Closed-form bounds for stilbene in the Hubbard model

The molecule is C₁₄H₁₂, with the SMILES C(=Cc1ccccc1)c1ccccc1. Its 14 carbons, numbered in that order, have one π orbital each, and the 15 bonds are 1–2–…–8, 9–10–11–12–13–14, 1–9, 3–8 and 9–14. The Hamiltonian is H = −t Σ hᵢⱼ + U Σ nᵢ↑nᵢ↓, where hᵢⱼ = Σσ (c†ᵢσ cⱼσ + h.c.) hops along a bond. Here t = 1 and U = 1, so energies are in units of t.

We bracket E₀, the lowest energy of this finite lattice model with 14 π electrons, from the bond graph and its spectrum. Working figures are rounded, while bounds come from interval arithmetic.

Bounds are rounded outwards (lower ones down, upper ones up), and working figures to the nearest. Gaps and percentages come from the printed bounds.

The graph is bipartite, with the seven atoms 1, 3, 5, 7, 10, 12 and 14 on one sublattice and seven on the other, so by Lieb's theorem the ground state has spin 0. Its adjacency matrix A has no zero eigenvalues, and the eigenvalues are ±x, where y = x² solves y⁷ − 15y⁶ + 87y⁵ − 250y⁴ + 383y³ − 311y² + 121y − 16 = 0. So x = 2.2105, 2.0641, 1.5047, 1.1554, 1 (twice) and 0.5043. Dropping the repulsion gives E₀ ≥ −2Σx ≥ −18.878.

At half filling the repulsion equals 0.5Σ(nᵢ − 1)². Shared equally among each atom's bonds, it leaves 15 dimers, whose lowest states are singlets at w/2 − √(w²/4 + 4), with w the mean of 1/degree over the two ends.

degrees | bonds | w | energy ≥
2 and 2 | 9 | 1/2 | −1.7656
2 and 3 | 6 | 5/12 | −1.8025

These add up to −26.7054, worse than dropping the repulsion. Give each atom all of its repulsion and half of each hop. Its d neighbours act as one orbital with hopping √d/2, so that star's lowest energy is 0.25 − √(0.0625 + d). With 12 of degree 2 and two of degree 3, E₀ ≥ −12×1.1862 − 2×1.5000 = −17.2344.

Langer and Mattis's bound splits H − 3.5 by spin, into two copies of Tσ + 0.25Σsᵢ(nᵢσ − ½), where Tσ is one spin's hopping and sᵢ = 2nᵢ,−σ − 1 = ±1 is conserved. With s the diagonal matrix of those signs, each is at least −½tr√(A² + 0.0625 − 0.25(As + sA)). Changing sign on one sublattice reverses only the last term, so by concavity it can be dropped:
E₀ ≥ 3.5 − tr√(A² + 0.0625) ≈ 3.5 − 2(2.2246 + 2.0792 + 1.5253 + 1.1821 + 2×1.0308 + 0.5629) = −15.7714, and the certified bound is E₀ ≥ −15.772.

From above, the free determinant has double occupancy 1/4 on each atom, so E₀ ≤ 3.5 − 2Σx ≤ −15.377.

The free determinant Φ can also be mixed with Σ(nᵢ↑ − ½)(nᵢ↓ − ½)Φ. Φ's bond orders pᵢⱼ = (sign A)ᵢⱼ are 0.820 (1–2), 0.431 (1–9), 0.601 (3–4), 0.681 (4–5) and 0.657 (5–6) up to symmetry. Before rounding, they have Σp⁴ = 2.719 over all pairs and Σp³ = 3.978 over bonds. By Wick's theorem the new state has norm² v = (14 + 2×2.719)/16 = 1.215, and lies (18.878 + 2×3.978)/(4v) = 5.521 above Φ. This two-state mixture has about −15.378 + 2.7605 − √(2.7605² + v), and gives E₀ ≤ −15.589.

With the two-state mixture, −15.772 ≤ E₀ ≤ −15.589, a gap of 1.2% of that state's binding energy from separate atoms. The ground state is also a trial state at any other U′, with energy E₀ + (U′ − 1)D, where D = Σ⟨nᵢ↑nᵢ↓⟩. Langer and Mattis's bound is −17.228 at U′ = 0.5 and −13.362 at U′ = 2, so (−13.362 + 15.589)/1 ≤ D ≤ (−15.589 + 17.228)/0.5. The mean double occupancy D/14 therefore lies between 0.159 and 0.235.